Ising asymmetric ladder, with J₁, J₂, J₃ and h

Each cell of an infinite asymmetric ladder has spins a and b, each ±1. A prime marks a spin of the previous cell. The energy is the sum over cells of w = J₁ab + J₂aa′ + J₃bb′ − h(a + b). Bound the least energy per cell, E₀, over all sequences, for (J₁, J₂, J₃, h) = (−2, 2, 2, 1), (4, 3, 2, 8) and (1, 3, −1, 2).

Write a cell (a, b) as U = ++, X = +−, Y = −+ or D = −−. A sequence is a walk v → v′ on 4 states, the last cell, and w(x) is the cost of appending x. For any function u, u(v′) − u(v) telescopes, so E₀ ≥ min [w + u(v′) − u(v)] over all steps. Any cycle's mean cost is an upper bound, and the best u reaches the minimum mean cycle.

For (−2, 2, 2, 1), no step is cheaper than appending U to D, so E₀ ≥ −2 − 2 − 2 − 2 = −8. Howard's policy iteration chooses one step p from each state, at first the cheapest. It keeps the best cycle, reroutes the states that miss it, and solves u(v) = w − (cycle mean) + u(v′) along p. The next round takes the steps of least w + u(v′). The table gives each round's p, after rerouting, and its u.

v | w(U) | w(X) | w(Y) | w(D) | p₁ | u₁
U | 0 | 2 | 2 | −4 | D | 0
X | −4 | 6 | −2 | 0 | U | 2
Y | −4 | −2 | 6 | 0 | U | 2
D | −8 | 2 | 2 | 4 | U | −2

Round 1: repeating (DU) gives E₀ ≤ −6. Take u = u₁. Then no excess Δ = w + u(v′) − u(v) + 6 is negative:

v | u | Δ(U) | Δ(X) | Δ(Y) | Δ(D)
U | 0 | 6 | 10 | 10 | 0
X | 2 | 0 | 12 | 4 | 2
Y | 2 | 0 | 4 | 12 | 2
D | −2 | 0 | 12 | 12 | 10

Δ vanishes along D → U → D, which repeats (UD), so E₀ = J₁ − J₂ − J₃ = −6. No other cycle ties. A cheapest fault, …(UD) UUD (UD)…, pays 6 on U → U. Now vary h ≥ 0 alone. As E₀ is concave, certificates at the crossings and limits (not shown) prove the whole table.

a ground state | E₀ | range
(UD) | −6 | 0 ≤ h ≤ 4
(U) | 2 − 2h | h ≥ 4

For (4, 3, 2, 8), no step is cheaper than appending U to D, so E₀ ≥ 4 − 3 − 2 − 16 = −17.

v | w(U) | w(X) | w(Y) | w(D) | p₁ | u₁ | p₂ | u₂
U | −7 | −3 | −5 | 15 | U | 0 | Y | 0
X | −11 | 1 | −9 | 19 | U | −4 | Y | −4
Y | −13 | −9 | 1 | 21 | U | −6 | U | −4
D | −17 | −5 | −3 | 25 | U | −10 | U | −8

Gaps are relative to the full range of the energy per cell, from the minimum to the maximum mean cycle, 34.
Round 1: repeating (U) gives E₀ ≤ −7. A worst step, U → Y, gives E₀ ≥ −5 − 6 = −11, a gap of 12%.
Round 2: repeating (YU) gives E₀ ≤ −9. Take u = u₂. Then no excess Δ = w + u(v′) − u(v) + 9 is negative:

v | u | Δ(U) | Δ(X) | Δ(Y) | Δ(D)
U | 0 | 2 | 2 | 0 | 16
X | −4 | 2 | 10 | 0 | 24
Y | −4 | 0 | 0 | 10 | 26
D | −8 | 0 | 8 | 10 | 34

Δ vanishes along Y → U → Y, which repeats (UY), so E₀ = J₃ − J₂ − h = −9. Other cycles, such as (XY), have no excess either. In all, 4 steps on 3 states lie on such cycles. The largest eigenvalue of their adjacency matrix is the root 1.4142 of x² − 2, whose logarithm, 0.347, is the residual entropy per cell. Now vary h ≥ 0 alone.

a ground state | E₀ | range
(XY) | −9 | 0 ≤ h ≤ 8
(UY) | −1 − h | 8 ≤ h ≤ 10
(U) | 9 − 2h | h ≥ 10

For (1, 3, −1, 2), no step is cheaper than appending U to Y, so E₀ ≥ 1 − 3 − 1 − 4 = −7.

v | w(U) | w(X) | w(Y) | w(D) | p₁ | u₁
U | −1 | 3 | −5 | 3 | Y | 0
X | 1 | 1 | −3 | 1 | Y | 2
Y | −7 | −3 | 1 | 9 | U | −1
D | −5 | −5 | 3 | 7 | U | 1

Round 1: repeating (YU) gives E₀ ≤ −6. Take u = u₁. Then no excess Δ = w + u(v′) − u(v) + 6 is negative:

v | u | Δ(U) | Δ(X) | Δ(Y) | Δ(D)
U | 0 | 5 | 11 | 0 | 10
X | 2 | 5 | 7 | 0 | 6
Y | −1 | 0 | 6 | 7 | 17
D | 1 | 0 | 2 | 7 | 13

Δ vanishes along Y → U → Y, which repeats (UY), so E₀ = J₃ − J₂ − h = −6. No other cycle ties. A cheapest fault, …(UY) UUY (UY)…, pays 5 on U → U. Now vary h ≥ 0 alone.

a ground state | E₀ | range
(UY) | −4 − h | 0 ≤ h ≤ 7
(U) | 3 − 2h | h ≥ 7